Magnetization steps of spins 1/2 on a tube of 5 stacked triangles

All 15 sites have spin s = 1/2. H = Σ J Sᵢ·Sⱼ over 27 bonds:
J = 1 on 1–2, 1–3, 1–4, 2–3, 2–5, 3–6, 4–5, 4–6, 4–7, 5–6, 5–8, 6–9, 7–8, 7–9, 7–10, 8–9, 8–11, 9–12, 10–11, 10–12, 10–13, 11–12, 11–14, 12–15, 13–14, 13–15, 14–15
Bound the lowest energy E(S) of each total spin. With M the total Sᶻ, which M are provably the ground state's in H − hM?

Bounds on E(S) are rounded outwards (lower ones down, upper ones up), and the largest ε is rounded up. Gaps, steps and percentages come from the printed numbers.

The polarized state has E(15/2) = 27×0.25 = 6.75. A magnon Σ uᵢS⁻ᵢ lowers this by ε if εuᵢ = Σⱼ J sⱼ(uᵢ − uⱼ). Here Σⱼ J sⱼ is 1.5 on {1,2,3,13,14,15} and 2 on {4…12}, which leads to ε(ε − 3/2)²(ε² − (3/2)ε + 1/4)(ε² − (5/2)ε + 5/4)(ε² − (9/2)ε + 19/4)²(ε² − (11/2)ε + 29/4)² = 0. The largest ε is the top root of ε² − (11/2)ε + 29/4, just under 3.3091 (2-fold). Magnons are bosons whose hard cores and SᶻSᶻ repulsion (J > 0) only raise the energy, so E(15/2 − k) ≥ 6.75 − 3.3091k, and ε is the saturation field.

For S = 5/2, split H − 2M into solvable pieces and their symmetry images, whose minima add up to a lower bound. S(A) sums the spins on the sites A, and a ⊗ b → c gives the sizes of two spins and of their sum. M′ is a piece's own M:
  S₁·S₄ − M′ is least at 1/2 ⊗ 1/2 → 0: −0.75 − 1×0 = −0.75; likewise S₂·S₅, S₃·S₆, S₁₀·S₁₃, S₁₁·S₁₄ and S₁₂·S₁₅
  0.5 S(1,2,3)² − M′ is least at spin 1/2: 0.5×0.75 − 1×(1/2) = −0.125; likewise S(13,14,15)²
  0.25 S(4,5,6)² is least at spin 1/2: 0.25×0.75 = 0.1875; likewise S(10,11,12)²
  0.5 S(4,8)·S(5,7) − 0.5M′ is least at 1 ⊗ 1 → 0: 0.5×(−2) − 0.5×0 = −1 [6 images]
Bonds in several pieces get their full J: 2×0.5 = 1 on 4–5, 4–7, 7–8 (and bonds equivalent by symmetry). The pieces' fields total 2×1 = 2 on 1, 2, 3, 13, 14, 15; 1 + 2×0.5 = 2 on 4, 5, 6, 10, 11, 12; 4×0.5 = 2 on 7, 8, 9. Subtract the squares' s(s+1) terms, 3.375. The sum is −6×0.75 − 2×0.125 + 2×0.1875 − 6×1 − 3.375 = −13.75, so at M = S, E(S) ≥ −13.75 + 2S.

A moment bound minimizes ⟨H⟩ requiring only ⟨O†O⟩ ≥ 0 for spin polynomials O of a given degree (at degree 3, scalars and vectors on connected sites), and that S² acts as S(S+1) in the moments used. From degree 2 it also uses two facts about a sector's lowest state: ⟨[H, Sᵢ·Sⱼ×Sₖ]⟩ = 0, and ⟨[O, [H, O]]⟩ ≥ 0 for O = Σ c Sᵢ·Sⱼ. At S = 5/2 the sizes are 15 (<0.1 s), 401 (0.8 s) and 1547 (5 s) moments. Certified bounds on E(S), with the pieces retuned for each S:
S | multiplets | magnons ≥ | pieces ≥ | degree 1 ≥ | degree 2 ≥ | degree 3 ≥ | trial ≤
13/2 | 14 | 3.440 | 3.250 | −4.872 | 3.398 | 3.440 | 3.441
11/2 | 90 | 0.131 | −0.250 | −7.488 | 0.273 | 0.442 | 0.535
9/2 | 350 | −3.178 | −3.750 | −9.692 | −2.394 | −2.176 | −2.035
7/2 | 910 | −6.487 | −6.250 | −11.490 | −4.600 | −4.356 | −4.094
5/2 | 1638 | −9.796 | −8.750 | −12.885 | −6.336 | −6.112 | −5.867
3/2 | 2002 | −13.105 | −9.750 | −13.880 | −7.549 | −7.338 | −7.189
1/2 | 1430 | −16.414 | −9.750 | −14.477 | −8.152 | −7.966 | −7.896

Relative to the spectrum's width, about 6.75 + 7.896 = 14.646, the worst gaps to the trial energies are 58% for magnons (at S = 1/2), 20% for pieces (at S = 5/2), 57% for degree 1 (at S = 13/2), 3.5% for degree 2 (at S = 7/2) and 1.8% for degree 3 (at S = 7/2).

M = S is lowest wherever its trial energy − hS is below the lower bound − hS′ of every other spin S′. That proves these steps below saturation:
  M = 1/2 between h = 0 and −7.338 + 7.896 = 0.558
  M = 3/2 between h = −7.189 + 7.966 = 0.777 and −6.112 + 7.189 = 1.077
  M = 5/2 between h = −5.867 + 7.338 = 1.471 and −4.356 + 5.867 = 1.511
  M = 9/2 between h = −2.035 + 4.356 = 2.321 and 0.442 + 2.035 = 2.477
  M = 11/2 between h = 0.535 + 2.176 = 2.711 and 3.44 − 0.535 = 2.905
  M = 13/2 between h = 3.441 − 0.442 = 2.999 and 6.75 − 3.441 = 3.309
The widest of these, at 1/15 of the full M, spans 17% of the saturation field. The table leaves M = 7/2 undecided.